Order of two Bloch levels at Γ in a hexagonal lattice with space group P3̄

A particle in the infinite continuum has H = −∇² + V, with

V = 0.2 C₁ − 0.1 C₂ − 0.05 C₃
C₁ = cos z
C₂ = cos(x + z) + cos(y − z) + cos(x − y − z)
C₃ = cos(2x − y + z) + cos(x − 2y − z) + cos(x + y − z)

The coordinates are the phases bᵢ·r of the cell's reciprocal basis, so ∇² = ∂x² + ∂x∂y + ∂y² + 1.5∂z², with energies in units of ħ²b₁²/2m. Reciprocal vectors G = (h, j, l) have integer entries, and |G|² = h² + hj + j² + 1.5l².

At Bloch vector k = (0, 0, 0), sector A is odd under (x, y, z) → (y, −x + y, −z). Sector B is even under (y, −x + y, −z). Bound their lowest levels, E_A and E_B, and Δ = E_B − E_A.

Bounds and percentage ranges are rounded outwards (lower limits down, upper ones up). Percentages, and bounds on Δ for this V, come from the printed numbers.

Term by term V ≥ −(0.2×1 + 0.1×3 + 0.05×3) = −0.65, and subdividing the cell proves V ≥ v = −0.362.

Sector A has symmetrized waves of kinetic energy 1, 1.5, 2.5, …, of which 18 are needed.

function | kinetic energy t | mean square
f₁ = sin x − sin y − sin(x − y) | 1 | 3/2
f₂ = sin z | 1.5 | 1/2
f₃ = sin(x + z) − sin(y − z) − sin(x − y − z) | 2.5 | 3/2
f₄ = sin(x − z) − sin(y + z) − sin(x − y + z) | 2.5 | 3/2
f₅ = sin 2x − sin 2y − sin(2x − 2y) | 4 | 3/2
f₆ = sin(2x − y + z) − sin(x − 2y − z) − sin(x + y − z) | 4.5 | 3/2
f₇ = sin(2x − y − z) − sin(x − 2y + z) − sin(x + y + z) | 4.5 | 3/2
f₈ = sin(2x + z) − sin(2y − z) − sin(2x − 2y − z) | 5.5 | 3/2
f₉ = sin(2x − z) − sin(2y + z) − sin(2x − 2y + z) | 5.5 | 3/2
f₁₀ = sin 2z | 6 | 1/2
f₁₁ = sin(3x − y) − sin(2x − 3y) − sin(x + 2y) | 7 | 3/2
f₁₂ = sin(x − 2z) − sin(y + 2z) − sin(x − y + 2z) | 7 | 3/2
f₁₃ = sin(3x − y + z) − sin(2x − 3y − z) − sin(x + 2y − z) | 8.5 | 3/2
f₁₄ = sin(3x − 2y + z) − sin(2x + y − z) − sin(x − 3y − z) | 8.5 | 3/2
f₁₅ = sin(2x − y + 2z) − sin(x − 2y − 2z) − sin(x + y − 2z) | 9 | 3/2
f₁₆ = sin(2x − y − 2z) − sin(x − 2y + 2z) − sin(x + y + 2z) | 9 | 3/2
f₁₇ = sin(2x + 2z) − sin(2y − 2z) − sin(2x − 2y − 2z) | 10 | 3/2
f₁₈ = sin(3x − 2y + 2z) − sin(2x + y − 2z) − sin(x − 3y − 2z) | 13 | 3/2

C₁f₁ = (1/2) f₃ + (1/2) f₄
C₂f₁ = −(3/2) f₂ − f₄ − (1/2) f₆ + (1/2) f₇ + (1/2) f₈
C₃f₁ = (1/2) f₃ + (1/2) f₄ − (1/2) f₈ − (1/2) f₉ + (1/2) f₁₃ − (1/2) f₁₄
Vf₁ = 0.15 f₂ + 0.075 f₃ + 0.175 f₄ + 0.05 f₆ − 0.05 f₇ − 0.025 f₈ + 0.025 f₉ − 0.025 f₁₃ + 0.025 f₁₄
C₁f₄ = (1/2) f₁ + (1/2) f₁₂
C₂f₄ = −f₁ + (1/2) f₅ − (3/2) f₁₀ − (1/2) f₁₅ + (1/2) f₁₆
C₃f₄ = (1/2) f₁ − (1/2) f₅ + (1/2) f₁₁ + (1/2) f₁₂ − (1/2) f₁₇ − (1/2) f₁₈
Vf₄ = 0.175 f₁ − 0.025 f₅ + 0.15 f₁₀ − 0.025 f₁₁ + 0.075 f₁₂ + 0.05 f₁₅ − 0.05 f₁₆ + 0.025 f₁₇ + 0.025 f₁₈

So f₁ has energy θ = 1, and squared couplings (after normalization) w₂ = 0.15²/3 = 0.0075, w₃ = 0.075² = 0.005625, w₄ = 0.175² = 0.030625, w₆ = 0.05² = 0.0025, w₇ = 0.05² = 0.0025, w₈ = 0.025² = 0.000625, w₉ = 0.025² = 0.000625, w₁₃ = 0.025² = 0.000625 and w₁₄ = 0.025² = 0.000625. Orthogonal to f₁ and f₄, H ≥ t + v ≥ 1.5 − 0.362 = 1.138. So E = 0.9364 is a lower bound if the Schur complement of H − E on f₁ and f₄ is nonnegative. Each other function lowers that by at most the product of its couplings over t + v − E, which leaves 3/2 × [[a, b], [b, c]], with
a = 0.0636 − 0.0075/0.2016 − 0.005625/1.2016 − 0.005/3.2016 − 0.00125/4.2016 − 0.00125/7.2016 ≥ 0.01968
c = 1.5636 − 0.000625/2.7016 − 0.0075/4.7016 − 0.00625/5.7016 − 0.005/7.7016 − 0.000625/8.7016 − 0.000625/11.7016 ≥ 1.5599
b = 0.175
As a > 0 and ac ≥ b², E_A ≥ 0.9364. From above, f₁ + u f₄ has energy (1 + 0.35 u + 2.5 u²)/(1 + u²), and u = −0.12 gives E_A ≤ 0.9799.

Sector B starts at t = 0, 1, 1.5, …, of which nine are needed.

function | t | mean square
g₁ = 1 | 0 | 1
g₂ = cos x + cos y + cos(x − y) | 1 | 3/2
g₃ = cos z | 1.5 | 1/2
g₄ = cos(x + z) + cos(y − z) + cos(x − y − z) | 2.5 | 3/2
g₅ = cos(2x − y) + cos(x − 2y) + cos(x + y) | 3 | 3/2
g₆ = cos(2x − y + z) + cos(x − 2y − z) + cos(x + y − z) | 4.5 | 3/2
g₇ = cos 2z | 6 | 1/2
g₈ = cos(x + 2z) + cos(y − 2z) + cos(x − y − 2z) | 7 | 3/2
g₉ = cos(2x − y + 2z) + cos(x − 2y − 2z) + cos(x + y − 2z) | 9 | 3/2

C₁g₁ = g₃
C₂g₁ = g₄
C₃g₁ = g₆
Vg₁ = 0.2 g₃ − 0.1 g₄ − 0.05 g₆
C₁g₃ = (1/2) g₁ + (1/2) g₇
C₂g₃ = (1/2) g₂ + (1/2) g₈
C₃g₃ = (1/2) g₅ + (1/2) g₉
Vg₃ = 0.1 g₁ − 0.05 g₂ − 0.025 g₅ + 0.1 g₇ − 0.05 g₈ − 0.025 g₉

Here θ = 0, and w₃ = 0.2²/2 = 0.02, w₄ = 0.1²×(3/2) = 0.015 and w₆ = 0.05²×(3/2) = 0.00375. Keeping g₁ and g₃, with E = −0.0212 below 1 − 0.362:
a = 0.0212 − 0.015/2.1592 − 0.00375/4.1592 ≥ 0.01335
c = 0.7606 − 0.00375/0.6592 − 0.0009375/2.6592 − 0.005/5.6592 − 0.00375/6.6592 − 0.0009375/8.6592 ≥ 0.753
b = 0.1
As a > 0 and ac ≥ b², E_B ≥ −0.0212. From above, g₁ + u g₃ has energy (0.2 u + 0.75 u²)/(1 + 0.5 u²), and u = −0.13 gives E_B ≤ −0.0132.

So far −1.0011 ≤ Δ ≤ −0.9496, which already puts B lower. Now let P project on a sector's n functions of least kinetic energy, listed above or not. Ritz's upper bound ignores the rest. Schur's lower bound keeps the couplings to them, but lowers V to −0.362 among them. Aronszajn's lowers W = V + 0.362 ≥ 0 to WP(PWP)⁻¹PW, and also bounds the second level, which Temple's inequality needs.

sector | n | Ritz (upper) | Schur | Aronszajn | Temple | (upper − best lower)/splitting | time
A | 1 | 1.000 | 0.931 | 0.941 | 0.721 | 6.0% | 5 ms
A | 4 | 0.9625 | 0.9602 | 0.9603 | 0.9473 | 0.22% | 4 ms
A | 10 | 0.96083 | 0.96046 | 0.96047 | 0.95684 | 0.037% | 5 ms
A | 22 | 0.9604906 | 0.9604878 | 0.9604878 | 0.9604377 | 0.00029% | 5 ms
B | 1 | 0.000 | −0.026 | −0.024 | −0.061 | 2.4% | 7 ms
B | 3 | −0.0132 | −0.0212 | −0.0210 | −0.0324 | 0.80% | 6 ms
B | 7 | −0.01925 | −0.02018 | −0.02017 | −0.02318 | 0.094% | 5 ms
B | 16 | −0.0200962 | −0.0201010 | −0.0201010 | −0.0201397 | 0.00049% | 6 ms

Hence −0.9805916 ≤ Δ ≤ −0.9805840, and B is lower. Among all the levels at this k (uncertified), E_A is band 2 and E_B is band 1.

First-order perturbation theory gives Δ = −1. Second order gives 1 − 0.0075/0.5 − 0.03625/1.5 − 0.005/3.5 − 0.00125/4.5 − 0.00125/7.5 ≈ 0.95896032 for A, which is provably too low, by about 0.16% of |Δ|. For B it gives 0 − 0.02/1.5 − 0.015/2.5 − 0.00375/4.5 ≈ −0.02016667, which is provably too low, by 0.0066% to 0.0072% of |Δ|.

By Hellmann–Feynman, ⟨C⟩ is a level's slope in that term's amplitude. Every term has mean 0 in f₁ and g₁. The means in the converged states are uncertified, and the last column is proved.

term | mean in state A | in state B | Δ without the term
C₁ | −0.16 | −0.13 | [−0.987, −0.986]
C₂ | 0.52 | 0.12 | [−1.01, −1.00]
C₃ | −0.15 | 0.03 | [−0.972, −0.971]